A lower bound worked in full for the thiocyanate ion (NCS⁻) with S–C–N at 105°, (4e, 3o)

The model geometry is linear, with these bond lengths in Å: C–S 1.66; C–N 1.18. From there the angle S–C–N is set to 105°. H is the Coulomb Hamiltonian of 4 electrons in the 3 natural orbitals of a ¹A′ CASSCF/cc-pVDZ solution, with 13 inner orbitals (12 a′, 1 a″) kept full.

Orbitals (Cs labels; main atomic weights):
1 (a″): S 3pπ
2 (a″): π(C–N); N 2p 67%, C 2p 30%
3 (a″): π*(C–N); C 2p 57%, N 2p 32%

With E_pq = Σ_σ a†_pσ a_qσ, and leaving out the constant energy of the nuclei and inner orbitals, H = Σ h_pq E_pq + ½ Σ (pq|rs)(E_pq E_rs − δ_qr E_ps). The integrals below, rounded to whole millihartrees (mEh), define this finite model, whose lower bounds say nothing about the continuum. Those not related to them by permutation symmetry are zero.
h₁₁ = −1081, h₂₂ = −1302, h₃₃ = −855, h₁₂ = −107, h₁₃ = 54, h₂₃ = −50
(11|11) = 438, (22|22) = 547, (33|33) = 537, (11|22) = 255, (11|33) = 280, (22|33) = 519
(12|12) = 13, (13|13) = 27, (23|23) = 148
(11|12) = −18, (11|13) = 29, (11|23) = −37, (12|13) = −19, (12|22) = 33, (12|23) = −10, (12|33) = 36, (13|22) = −46, (13|23) = 10, (13|33) = −54, (22|23) = 99, (23|33) = 56

Enclose its lowest singlet energy E by a trial state and a certificate short enough to check.

Energy bounds are rounded outwards (lower ones down, upper ones up), and floors on eigenvalues are rounded down. Gaps come from the printed energies.

The determinant Φ with occupations |220⟩ has E₀ = 2h₁₁ + 2h₂₂ + (11|11) + (22|22) + 4(11|22) − 2(12|12) = −2787. These orthogonal functions have its spin:
E₃₂²Φ/2, with coupling to Φ (23|23) = 148, lies −2h₂₂ + 2h₃₃ − (22|22) + (33|33) − 4(11|22) + 4(11|33) + 2(12|12) − 2(13|13) = 956 above it
E₃₁²Φ/2, with coupling to Φ (13|13) = 27, lies −2h₁₁ + 2h₃₃ − (11|11) + (33|33) − 4(11|22) + 4(22|33) + 2(12|12) − 2(23|23) = 1337 above it
On Φ and these, H − E₀ has the lower triangle [0; 148, 956; 27, 13, 1337]. The coefficients 1, −0.15, −0.02 give E ≤ −2787 − 23.3572/1.0229 ≤ −2809.83. Full CI, which is numerically exact, gives E ≤ −2809.844, so the correlation energy E₀ − E is 22.844 mEh.

On 4 electrons, H is a sum over pairs of K = (h + h′)/3 + v, where h and h′ act on the pair's two electrons and v is their repulsion. A singlet has on average 3 singlet and 3 triplet pairs. Each costs at least K's lowest eigenvalue for its spin (the D condition). The normalized pair 11 has 2×(−1081)/3 + 438 = −282.7, and 12 has (−1081 − 1302)/3 + 255 ± 13. Here are K's blocks, as rounded lower triangles, each with a floor on its eigenvalues that was proved by exact elimination.
Singlet 11, 12, 13, 22, 23, 33: [−282.7; −75.9, −526.3; 66.5, −72.7, −338.3; 13.0, −3.8, −14.1, −321.0; −26.9, −38.0, 10.3, 116.4, −52.0; 27.0, 14.1, −50.9, 148.0, 55.6, −33.0] ≥ −564.6
Triplet 12, 13, 23: [−552.3; −34.7, −392.3; 18.0, −9.7, −348.0] ≥ −560.7
So E ≥ −3×564.6 − 3×560.7 = −3375.9, a gap of 2478% of the correlation energy.

Holes give the Q condition. The full shell has the Fock elements F₁₁ = −1081 + 438 + 2×255 − 13 + 2×280 − 27 = 387, F₂₂ = −1302 + 547 + 2×255 − 13 + 2×519 − 148 = 632, F₃₃ = −855 + 537 + 2×280 − 27 + 2×519 − 148 = 1105, F₁₂ = −30, F₁₃ = −53 and F₂₃ = 50, and the energy tr(h + F) = −1114. Its 2 holes have −F for h and the same repulsion, and form one singlet pair.
Singlet 11, 12, 13, 22, 23, 33: [−336.00; 16.97, −751.00; 115.97, −106.00, −1185.00; 13.00, 89.10, −14.14, −717.00; −26.87, −3.00, 76.00, 69.30, −1070.00; 27.00, 14.14, −1.41, 148.00, 8.49, −1673.00] ≥ −1695.85
So E ≥ −1114 − 1695.85 = −2809.85, which is exact but for rounding, since any state of one pair is allowed.